A quantum dot of 16 unit cubes in three layers

Layer 1:
A B · ·
· C D ·
E F G ·

Layer 2:
H I · ·
· J K ·
L M N O

Layer 3:
· · · ·
· · · ·
P · · ·

Layers are stacked along z, with x to the right and y up the page. Bound the lowest eigenvalue λ of the continuum −∇² in the union of A to P, with ψ = 0 on its surface. Then bound the probabilities of some well-occupied cubes.

Bounds, including those on probabilities, are rounded outwards (lower ones down, upper ones up). Gaps and the probabilities' ranges come from the printed bounds.

Enlarging the dot lowers λ, so the enclosing 4×3×3 box gives λ ≥ π²(1/16 + 1/9 + 1/9) ≥ 2.810. The ball of the same volume 16, with a radius just under 1.5632, lies lower too (Faber–Krahn), so λ ≥ π²/1.5632² ≥ 4.038. Along a wall-to-wall chord of length ℓ, the kinetic energy is at least π²/ℓ² per unit probability. Summed over the axis-parallel chords through a point, 1/ℓ² is 1/16 + 1/9 + 1/4 = 61/144 in M; 1/9 + 1/9 + 1/4 = 17/36 in F; 1/16 + 1/4 + 1/4 = 9/16 in N; 1/9 + 1/4 + 1/4 = 11/18 in B, C, G, I and J; 1/4 + 1/4 + 1/4 = 3/4 in D and K; 1/16 + 1/9 + 1 = 169/144 in L; and no less in A, E, H, O and P. So λ ≥ 61π²/144 ≥ 4.180.

A plane section, which costs at least its own lowest level (certified separately), can replace two of the chords. Each cube then pays for its section and for the chord normal to it.

normal | sections and their lower bounds | a cheapest cube | λ ≥
x | BCFIJM 3.56; DGKN 4.93; ELP 10.96; AH 12.33; O 19.73 | M: 3.56 + π²/16 | 4.17
y | EFGLMNOP 3.41; ABHI, CDJK 4.93 | F: 3.41 + π²/9 | 4.50
z | HIJKLMNO 4.28; ABCDEFG 4.45; P 19.73 | L: 4.28 + π²/9 | 5.37

The inscribed 2×2×2 box CDFGJKMN gives λ ≤ 3π²/4 ≤ 7.403. A better trial state mixes the normalized ground states of three boxes, each extended by zero: u₁ on CDFGJKMN (2×2×2, level 7.403), u₂ on BCFIJM (1×3×2, level 13.44) and u₃ on EFGLMN (3×1×2, level 13.44). Where they overlap, (∫uᵢuⱼ, ∫∇uᵢ·∇uⱼ) is (0.486, 2.94) for u₁u₂ and u₁u₃; (0.256, 1.20) for u₂u₃. These are rounded to the safe side, and ψ = 10u₁ + u₂ + u₃ has ∫ψ² ≥ 121.952 and ∫|∇ψ|² ≤ 887.18, so λ ≤ 7.275.

Hersch's method gives each shared face its own number p, and adds p∫ψ² over that face to the energy on one side and −p∫ψ² on the other, which changes nothing in total. Each cube then separates into intervals with these Robin coefficients at their ends (∞ at walls), and λ is at least the lowest cube's level. The table gives each interval's two coefficients and its ground state, with rounded constants and coordinates measured within the cube, and adds up the exact levels, each rounded down.

cube | x ends: ground state | y | z | level ≥
A | (∞, −2.4): sinh(2.36x) | (∞, ∞): sin(πy) | (∞, 0): sin(πz/2) | −5.56 + 9.86 + 2.46 = 6.76
B | (2.4, ∞): sin(2.36(1−x)) | (−1.4, ∞): sinh(1.14(1−y)) | (∞, −0.1): sin(1.50z) | 5.58 − 1.31 + 2.26 = 6.53
C | (∞, 0.5): sin(1.84x) | (−0.1, 1.4): sin(0.892(1−y) + 0.57) | (∞, 0): sin(πz/2) | 3.37 + 0.79 + 2.46 = 6.62
D | (−0.5, ∞): sin(1.17(1−x)) | (0.2, ∞): sin(1.69(1−y)) | (∞, 0): sin(πz/2) | 1.35 + 2.85 + 2.46 = 6.66
E | (∞, −2.4): sinh(2.36x) | (∞, ∞): sin(πy) | (∞, 0): sin(πz/2) | −5.56 + 9.86 + 2.46 = 6.76
F | (2.4, 0.1): sin(1.19x + 0.46) | (∞, 0.1): sin(1.63y) | (∞, 0): sin(πz/2) | 1.42 + 2.66 + 2.46 = 6.54
G | (−0.1, ∞): sin(1.50(1−x)) | (∞, −0.2): sin(1.43y) | (∞, −0.1): sin(1.50z) | 2.26 + 2.05 + 2.26 = 6.57
H | (∞, −2.4): sinh(2.36x) | (∞, ∞): sin(πy) | (0, ∞): cos(πz/2) | −5.56 + 9.86 + 2.46 = 6.76
I | (2.4, ∞): sin(2.36(1−x)) | (−1.5, ∞): sinh(1.29(1−y)) | (0.1, ∞): sin(1.63(1−z)) | 5.58 − 1.66 + 2.66 = 6.58
J | (∞, 0.4): sin(1.79x) | (−0.1, 1.5): sin(0.914(1−y) + 0.55) | (0, ∞): cos(πz/2) | 3.20 + 0.83 + 2.46 = 6.49
K | (−0.4, ∞): sin(1.26(1−x)) | (0, ∞): cos(πy/2) | (0, ∞): cos(πz/2) | 1.59 + 2.46 + 2.46 = 6.51
L | (∞, −2.2): sinh(2.14x) | (∞, ∞): sin(πy) | (0, 3.6): cos(1.24z) | −4.58 + 9.86 + 1.53 = 6.81
M | (2.2, 0.1): sin(1.17x + 0.49) | (∞, 0.1): sin(1.63y) | (0, ∞): cos(πz/2) | 1.36 + 2.66 + 2.46 = 6.48
N | (−0.1, 3.6): sin(1.17(1−x) + 0.31) | (∞, 0): sin(πy/2) | (0.1, ∞): sin(1.63(1−z)) | 1.37 + 2.46 + 2.66 = 6.49
O | (−3.6, ∞): sinh(3.59(1−x)) | (∞, ∞): sin(πy) | (∞, ∞): sin(πz) | −12.93 + 9.86 + 9.86 = 6.79
P | (∞, ∞): sin(πx) | (∞, ∞): sin(πy) | (−3.6, ∞): sinh(3.59(1−z)) | 9.86 + 9.86 − 12.93 = 6.79

Hence λ ≥ 6.48, set by M, which beats the planes' 5.37. Subdividing tightens this. Each row below uses the optimal p on its grid for the lower bound, and Rayleigh–Ritz with piecewise triquadratic functions for the upper one. Graded parts grow as 1:3:5 from both ends.

parts per side | numbers p | functions | lower | upper | gap/upper | time
1 | 23 | 49 | 6.56 | 7.01 | 6.4% | 8 ms
2 equal | 284 | 667 | 6.71 | 6.93 | 3.2% | 40 ms
4 equal | 2672 | 6679 | 6.803 | 6.902 | 1.4% | 0.5 s
4 graded | 2672 | 6679 | 6.828 | 6.896 | 0.99% | 0.6 s
6 graded | 9468 | 24179 | 6.857 | 6.892 | 0.51% | 6.8 s

Add a potential ±v where the ground state has probability P. As a trial state it gives λ(±v) ≤ λ ± vP, so with λ ≤ 6.892, Hersch's lower bounds on λ(+v) and λ(−v) confine P.

place | v | λ(+v) ≥ | λ(−v) ≥ | proved range of P | best trial state
J | 2 | 7.086 | 6.496 | 9.7% to 19.8% | 14.3%
C | 2 | 7.084 | 6.498 | 9.6% to 19.7% | 14.3%
M | 2 | 7.061 | 6.524 | 8.4% to 18.4% | 13.3%